Anticommutators of three-fermion operators for the Hubbard model on a square with a triangular roof

The number of electrons is free. H is the hopping below for each spin, plus U(n↑ − ½)(n↓ − ½) on each site. Enclose the lowest eigenvalue E₀ for
  (a) the hopping (−3c₁†c₂ − 3c₁†c₄ − 3c₁†c₅ − 3c₂†c₃ − 3c₂†c₅ − c₃†c₄ + h.c.), with U = 8
  (b) the hopping (−c₁†c₂ − 4c₁†c₄ − 2c₁†c₅ − 4c₂†c₃ − 2c₂†c₅ − 4c₃†c₄ + h.c.), with U = 16, 16, 32, 32, 32 site by site
  (c) the hopping (−c₁†c₂ − 3c₁†c₄ − 2c₁†c₅ − 3c₂†c₃ − 2c₂†c₅ − 3c₃†c₄ + h.c.), with U = 16, 16, 8, 8, 16 site by site
  (d) the hopping (−3c₁†c₂ − 2c₁†c₄ − 3c₁†c₅ − 2c₂†c₃ − 3c₂†c₅ − 4c₃†c₄ + h.c.), with U = 24

Bounds are rounded outwards (lower ones down, upper ones up). Percentages come from the rounded numbers as printed.

(a) For the annihilator χ of one site and spin, let ζ = 2n − 1 for the opposite spin there. Let η be (U/8)ζχ plus each neighbour's annihilator times a share of that bond's hopping. Then η†η + ηη† is the number r², the sum of the squared coefficients. With A = rχ + η and B = rχ − η, A†A + BB† = 2r(r + K), where K is the site's shares of the bonds plus half its interaction. So K ≥ −r. Take
  at c₁, η = ζc₁ − (3/2)c₂ − 2c₄ − 2c₅, r² = 1 + 9/4 + 4 + 4 = 45/4
  at c₂, η = ζc₂ − (3/2)c₁ − 2c₃ − 2c₅, r² = 1 + 9/4 + 4 + 4 = 45/4
  at c₃, η = ζc₃ − c₂ − (1/2)c₄, r² = 1 + 1 + 1/4 = 9/4
  at c₄, η = ζc₄ − c₁ − (1/2)c₃, r² = 1 + 1 + 1/4 = 9/4
  at c₅, η = ζc₅ − c₁ − c₂, r² = 1 + 1 + 1 = 3
Each bond's two shares add up to its hopping, so H is the sum of the K over sites and spins, and E₀ ≥ −2(3√5/2 + 3√5/2 + 3/2 + 3/2 + √3) = −6 − 2√3 − 6√5 ≥ −22.8806.

For an upper bound, use a product of dimers, between which hopping has mean 0. A dimer with hopping t and repulsions U and U′ has the ground-state energy −√(4t² + (U + U′)²/16), and a lone electron has −U/4. Take the dimers 1–5 and 2–3, and one electron on each remaining site. Then E₀ ≤ −√(36 + 16) − √(36 + 16) − 2 = −2 − 4√13 ≤ −16.4222.

Hence −22.8806 ≤ E₀ ≤ −16.4222, a gap of 101% of the trial energy's depth below the level of separate atoms (at −10). Numerically (uncertified) E₀ ≈ −19.7795, so the upper bound has 52% of the slack.

(b) Take
  at c₁, η = 2ζc₁ − (1/2)c₂ − (3/2)c₄ − (1/2)c₅, r² = 4 + 1/4 + 9/4 + 1/4 = 27/4
  at c₂, η = 2ζc₂ − (1/2)c₁ − (3/2)c₃ − (1/2)c₅, r² = 4 + 1/4 + 9/4 + 1/4 = 27/4
  at c₃, η = 4ζc₃ − (5/2)c₂ − 2c₄, r² = 16 + 25/4 + 4 = 105/4
  at c₄, η = 4ζc₄ − (5/2)c₁ − 2c₃, r² = 16 + 25/4 + 4 = 105/4
  at c₅, η = 4ζc₅ − (3/2)c₁ − (3/2)c₂, r² = 16 + 9/4 + 9/4 = 41/2
So E₀ ≥ −2(3√3/2 + 3√3/2 + √105/2 + √105/2 + √82/2) = −6√3 − √82 − 2√105 ≥ −39.9416.

Take the dimers 1–4 and 2–3, and one electron on each remaining site. Then E₀ ≤ −√(64 + 144) − √(64 + 144) − 8 = −8 − 8√13 ≤ −36.8444.

Hence −39.9416 ≤ E₀ ≤ −36.8444, a gap of 64% of the trial energy's depth below the level of separate atoms (at −32). Numerically E₀ ≈ −37.7972, so the lower bound has 69% of the slack.

(c) Take
  at c₁, η = 2ζc₁ − (1/2)c₂ − (3/2)c₄ − c₅, r² = 4 + 1/4 + 9/4 + 1 = 15/2
  at c₂, η = 2ζc₂ − (1/2)c₁ − (3/2)c₃ − c₅, r² = 4 + 1/4 + 9/4 + 1 = 15/2
  at c₃, η = ζc₃ − (3/2)c₂ − (3/2)c₄, r² = 1 + 9/4 + 9/4 = 11/2
  at c₄, η = ζc₄ − (3/2)c₁ − (3/2)c₃, r² = 1 + 9/4 + 9/4 = 11/2
  at c₅, η = 2ζc₅ − c₁ − c₂, r² = 4 + 1 + 1 = 6
So E₀ ≥ −2(√30/2 + √30/2 + √22/2 + √22/2 + √6) = −2√6 − 2√22 − 2√30 ≥ −25.2343.

Take the dimers 1–4 and 2–3, and one electron on each remaining site. Then E₀ ≤ −√(36 + 36) − √(36 + 36) − 4 = −4 − 12√2 ≤ −20.9705.

Hence −25.2343 ≤ E₀ ≤ −20.9705, a gap of 86% of the trial energy's depth below the level of separate atoms (at −16). Numerically E₀ ≈ −22.4859, so the lower bound has 64% of the slack.

(d) Take
  at c₁, η = 3ζc₁ − (3/2)c₂ − c₄ − (3/2)c₅, r² = 9 + 9/4 + 1 + 9/4 = 29/2
  at c₂, η = 3ζc₂ − (3/2)c₁ − c₃ − (3/2)c₅, r² = 9 + 9/4 + 1 + 9/4 = 29/2
  at c₃, η = 3ζc₃ − c₂ − 2c₄, r² = 9 + 1 + 4 = 14
  at c₄, η = 3ζc₄ − c₁ − 2c₃, r² = 9 + 1 + 4 = 14
  at c₅, η = 3ζc₅ − (3/2)c₁ − (3/2)c₂, r² = 9 + 9/4 + 9/4 = 27/2
So E₀ ≥ −2(√58/2 + √58/2 + √14 + √14 + 3√6/2) = −3√6 − 4√14 − 2√58 ≥ −37.5467.

Take the dimers 1–2 and 3–4, and one electron on each remaining site. Then E₀ ≤ −√(36 + 144) − √(64 + 144) − 6 = −6 − 6√5 − 4√13 ≤ −33.8386.

Hence −37.5467 ≤ E₀ ≤ −33.8386, a gap of 97% of the trial energy's depth below the level of separate atoms (at −30). Numerically E₀ ≈ −34.9914, so the lower bound has 69% of the slack.